Bounds on the magnetization curve of the spin-3/2 Heisenberg antiferromagnet on the J₁–J₂ face-centred cubic lattice, J = (1, 1/4)

Spins 3/2 sit on the infinite J₁–J₂ face-centred cubic lattice. Its 3D cell has one site (A), and A(1,0,0) is A shifted by (1,0,0) cells. Each cell's nine bonds form two symmetry classes:
class 1, J₁ = 1: A–A(1,0,0), A–A(0,1,0), A–A(0,0,1), A–A(1,−1,0), A–A(1,0,1), A–A(0,1,1) (first neighbours, making a connected net)
class 2, J₂ = 1/4: A–A(1,1,1), A–A(1,−1,1), A–A(1,−1,−1) (second neighbours, making separate nets)
H = Σ J Sᵢ·Sⱼ − h Σ Sᶻᵢ counts each bond once, with ħ = 1. Bound the ground-state energy per site e at every h ≥ 0, and the field h* at which all spins become polarized.

Decimal bounds and ranges are rounded outwards (lower ends down, upper ends up). Gaps and the trial energy's size come from the rounded bounds.

Let c₁, c₂ be the mean of ⟨S·S⟩ over each class, and m that of ⟨Sᶻ⟩. Then e = 6c₁ + (3/4)c₂ − hm. A piece with total spin T has Tᶻ ≤ T, so any rising line under its levels, plotted against T, is an operator inequality in Tᶻ. Averaged over the piece's symmetry copies, it holds for these means in any state. S₁, S₂, … are a piece's spins as listed, and a sum of spins shares its letter with its quantum number.

The bond A–A(1,0,0) has levels −15/4, −11/4, −3/4, 9/4 at T = 0, 1, 2, 3, so c₁ ≥ max[−15/4, 2m − 15/4, 4m − 19/4, 6m − 27/4].
The bond A–A(1,1,1) likewise gives c₂ ≥ max[−15/4, 2m − 15/4, 4m − 19/4, 6m − 27/4].
(a) On the 6-site simplex {A, A(1,0,0), A(0,0,−1), A(1,−1,0), A(0,−1,−1), A(1,−1,−1)}, T = S₁+…+S₆ gives (the sum of all pairs' products among S₁, S₂, S₃, S₄, S₅, S₆) = (1/2)T(T+1) − 45/4. Its lowest level for each T is −45/4, −41/4, −33/4, −21/4, −5/4, 15/4, 39/4, 67/4, 99/4, 135/4 at T = 0, 1, 2, 3, 4, 5, 6, 7, 8, 9, and Tᶻ averages to 6m. So
  12c₁ + 3c₂ ≥ max[−45/4, 6m − 45/4, 12m − 49/4, 18m − 57/4, 24m − 69/4, 30m − 85/4, 36m − 105/4, 42m − 129/4, 48m − 157/4, 54m − 189/4].
(b) On the tetrahedron {A, A(1,0,0), A(0,1,0), A(0,0,−1)}, T = S₁+S₂+S₃+S₄ gives S₁·S₂ + S₁·S₃ + S₁·S₄ + S₂·S₃ + S₂·S₄ + S₃·S₄ = (1/2)T(T+1) − 15/2. Its lowest level for each T is −15/2, −13/2, −9/2, −3/2, 5/2, 15/2, 27/2 at T = 0, 1, 2, 3, 4, 5, 6, and Tᶻ averages to 4m. So
  6c₁ ≥ max[−15/2, 4m − 15/2, 8m − 17/2, 12m − 21/2, 16m − 27/2, 20m − 35/2, 24m − 45/2].

Minimizing e under these, with c₁ ≤ 9/4, c₂ ≤ 9/4 and |m| ≤ 3/2, gives a broken line:
h | optimal c₁, c₂ | optimal m | e ≥
0 to 7/2 | −5/4, 5/4 | 0 | −105/16
7/2 to 5 | −41/36, 41/36 | 1/6 | −287/48 − (1/6)h
5 to 7 | −13/12, 5/4 | 1/4 | −89/16 − (1/4)h
7 to 17/2 | −35/36, 41/36 | 1/3 | −239/48 − (1/3)h
17/2 to 12 | −3/4, 5/4 | 1/2 | −57/16 − (1/2)h
12 to 27/2 | −5/12, 5/4 | 2/3 | −25/16 − (2/3)h
27/2 to 31/2 | −1/4, 17/12 | 3/4 | −7/16 − (3/4)h
31/2 to 17 | −1/36, 49/36 | 5/6 | 41/48 − (5/6)h
17 to 41/2 | 5/12, 19/12 | 1 | 59/16 − h
41/2 to 22 | 35/36, 61/36 | 7/6 | 341/48 − (7/6)h
22 to 24 | 5/4, 23/12 | 5/4 | 143/16 − (5/4)h
24 to 51/2 | 19/12, 23/12 | 4/3 | 175/16 − (4/3)h
above 51/2 | 9/4, 9/4 | 3/2 | 243/16 − (3/2)h
As e is concave in h, and its slope is at least −3/2, only the corners need proof, each by a positive combination of the inequalities. For example:
  h = 0: e = (3/4)(4c₁ + c₂) + 3c₁ ≥ −45/16 − 15/4 = −105/16
  h = 27/2: e = (3/4)(4c₁ + c₂ − 10m) + 3(c₁ − 2m) ≥ −85/16 − 21/4 = −169/16
  h = 51/2: e = (3/4)(4c₁ + c₂ − 18m) + 3(c₁ − 4m) ≥ −189/16 − 45/4 = −369/16

Trial states give upper bounds. In the cone state the spins have an azimuth advancing by 90°, 180° and 90° per cell along the axes, and one polar angle θ. So e ≤ −(63/16) sin²θ + (243/16) cos²θ − (3/2)h cos θ, which is least at cos θ = (2/51)h, up to 1.
State 1 has all spins up: c₁ = 9/4, c₂ = 9/4 and m = 3/2, so e ≤ 243/16 − (3/2)h.

The pieces are added one at a time below. Gaps are relative to 3.937, the size of the trial energy at h = 0. The last column is what the inequalities allow once e is at most the trial energy, before that is rounded.
h | e ≥ from bonds | with (a) | with (b) | e ≤ | gap | m over its saturated value
0 | −25.313 | −7.313 | −6.563 | −3.937 (cone) | 67% | ≤ 0.31
5 | −25.313 | −7.646 | −6.813 | −4.672 (cone) | 54% | ≤ 0.47
10 | −25.313 | −9.313 | −8.563 | −6.878 (cone) | 43% | 0.03 to 0.62
15 | −26.063 | −12.313 | −11.688 | −10.555 (cone) | 29% | 0.28 to 0.76
20 | −28.563 | −16.813 | −16.313 | −15.702 (cone) | 16% | 0.53 to 0.90
25 | −31.063 | −22.646 | −22.396 | −22.319 (cone) | 2.0% | 0.83 to 1.00

Above h = 51/2 the lower bound equals the polarized state's energy, so h* ≤ 51/2 = 25.5. The cone is lower than that state up to h = 51/2. So h* = 51/2 exactly.